A one-dimensional cluster A₂BC with contact forces

The real line holds two bosons A of mass 3, one particle B of mass 2 and one particle C of mass 3. H = Σpᵢ²/2mᵢ + Σgᵢⱼδ(xᵢ − xⱼ) over six pairs (ħ = 1), where g(AA) = −2, g(AB) = −1, g(AC) = 0 and g(BC) = −1. Is A₂BC stable, and where is the bottom E of its spectrum?

Decimal bounds, including those on the margin of stability, are rounded outwards (lower ones down, upper ones up). Percentages come from the printed bounds.

A pair of reduced mass μ has the cusp exp(−κ|x|), with κ = −μg: κ(AA) = 2 × 3/2 = 3, κ(AB) = 1 × 6/5 = 6/5, κ(AC) = 0 × 3/2 = 0 and κ(BC) = 1 × 6/5 = 6/5. So A₂ is bound at −½ × 3 × 2 = −3, AB is bound at −½ × 6/5 × 1 = −3/5 and BC is bound at −½ × 6/5 × 1 = −3/5.

Hall–Post: the internal kinetic energy is the sum of the pairs' relative ones with weights (mᵢ + mⱼ)/11, and each weight divides that pair's energy. That gives E ≥ −3/(6/11) − 2 × (3/5)/(5/11) − (3/5)/(5/11) = −473/50 = −9.4600.

Barta: E is at least the least Hψ/ψ of any positive ψ. The product ψ of the six cusps cancels every δ, and decays in each gap at the rate a = Σκ of the pairs spanning it. With vᵢ = −∂ᵢ ln ψ/mᵢ, the six orderings up to reflection have
ordering | a | v | Hψ/ψ = −Σ½mv² | probability
AABC | 21/5, 12/5, 6/5 | −7/5, 3/5, 3/5, 2/5 | −147/50 − 27/50 − 9/25 − 6/25 = −102/25 | 7/18
AACB | 21/5, 12/5, 18/5 | −7/5, 3/5, −2/5, 9/5 | −147/50 − 27/50 − 6/25 − 81/25 = −174/25 | 7/54
ABAC | 21/5, 27/5, 6/5 | −7/5, −3/5, 7/5, 2/5 | −147/50 − 9/25 − 147/50 − 6/25 = −162/25 | 14/81
ABCA | 21/5, 27/5, 21/5 | −7/5, −3/5, 2/5, 7/5 | −147/50 − 9/25 − 6/25 − 147/50 = −162/25 | 4/81
ACAB | 21/5, 27/5, 18/5 | −7/5, −2/5, 3/5, 9/5 | −147/50 − 6/25 − 27/50 − 81/25 = −174/25 | 14/243
BAAC | 18/5, 27/5, 6/5 | −9/5, −3/5, 7/5, 2/5 | −81/25 − 27/50 − 147/50 − 6/25 = −174/25 | 49/243
The least value, in AACB, ACAB and BAAC, proves E ≥ −174/25 = −6.9600. The probabilities go as 1/Πa, and averaging gives E ≤ −86/15 ≤ −5.7333.

The v need not be a gradient. Squaring ∂ᵢ + mᵢvᵢ proves E ≥ −max Σ½mv² whenever the separation speeds of two neighbours, before and after their exchange, add up to at least −2g: 4 for AA, 2 for AB, 0 for AC and 2 for BC. The optimum rounds to this, with v reversed and negated in mirror images.
ordering | v | Σ½mv²
AABC | −1.67, 0.33, 0.74, 0.86 | 6.0037
AACB | −1.36, 0.64, −0.31, 1.57 | 5.99785
ABAC | −1.47, −0.35, 1.24, 0.45 | 5.974
ABCA | −1.41, −0.52, 0.48, 1.27 | 6.0175
ACAB | −1.29, −0.39, 0.56, 1.67 | 5.9836
BAAC | −1.57, −0.69, 1.31, 0.41 | 6.00535
In BAAC, for instance, BA has 0.88 + 1.12 = 2 with ABAC, AA has 2 × 2 = 4 and AC has −0.9 + 0.9 = 0 with BACA. Hence E ≥ −6.0175.

For an upper bound, let the rate in a gap depend freely on the two groups that it separates: a = 4.4 for A–ABC, 3.3 for B–A₂C, 1.7 for C–A₂B, 3.1 for A₂–BC and 5.4 for AB–AC.
ordering | probability | v | Σ½mv² | contacts Σga
AABC | 0.2965 | −22/15, 13/30, 0.7, 17/30 | 4.480 | −8.8 − 3.1 − 1.7 = −13.6
AACB | 0.1528 | −22/15, 13/30, −1/15, 1.65 | 6.238 | −8.8 − 3.3 = −12.1
ABAC | 0.1702 | −22/15, −0.5, 37/30, 17/30 | 6.240 | −4.4 − 5.4 = −9.8
ABCA | 0.0658 | −22/15, −0.5, 1/3, 22/15 | 6.870 | −4.4 − 5.4 = −9.8
ACAB | 0.0877 | −22/15, −1/3, 0.7, 1.65 | 6.851 | −3.3
BAAC | 0.2270 | −1.65, −0.7, 37/30, 17/30 | 6.221 | −3.3 − 10.8 = −14.1
The unrounded entries give E ≤ −5.8758, and sums of 3, 8 and 24 such functions, with identical particles told apart and then symmetrized, give −5.8935, −5.9121 and −5.9170 (1.1 s).

Against E ≤ −5.9170, relative gaps are 60% for Hall–Post, 18% for Barta and 1.4% for the unrounded v, whose bound is −5.9969 (10 ms). Uncertified, the optimum's multipliers (and the trial state) give probability 0.229 (0.275) to AABC, 0.255 (0.239) to BAAC and 0.181 (0.171) to ABAC, the trial state's three likeliest orderings, while ⟨δ⟩ is 3.24 (3.22) for AA, 2.00 (1.97) for AB, 0.98 (1.10) for AC and 1.52 (1.42) for BC.

The same bound on the fragments gives thresholds of at least −5.1436 for C + A₂B, −18/5 for A₂ + BC, at least −3.0001 for B + A₂C, at least −1.3334 for A + ABC and −3/5 for AB + AC. So A₂BC is stable, by at least 0.7734, or about 13% of |E|.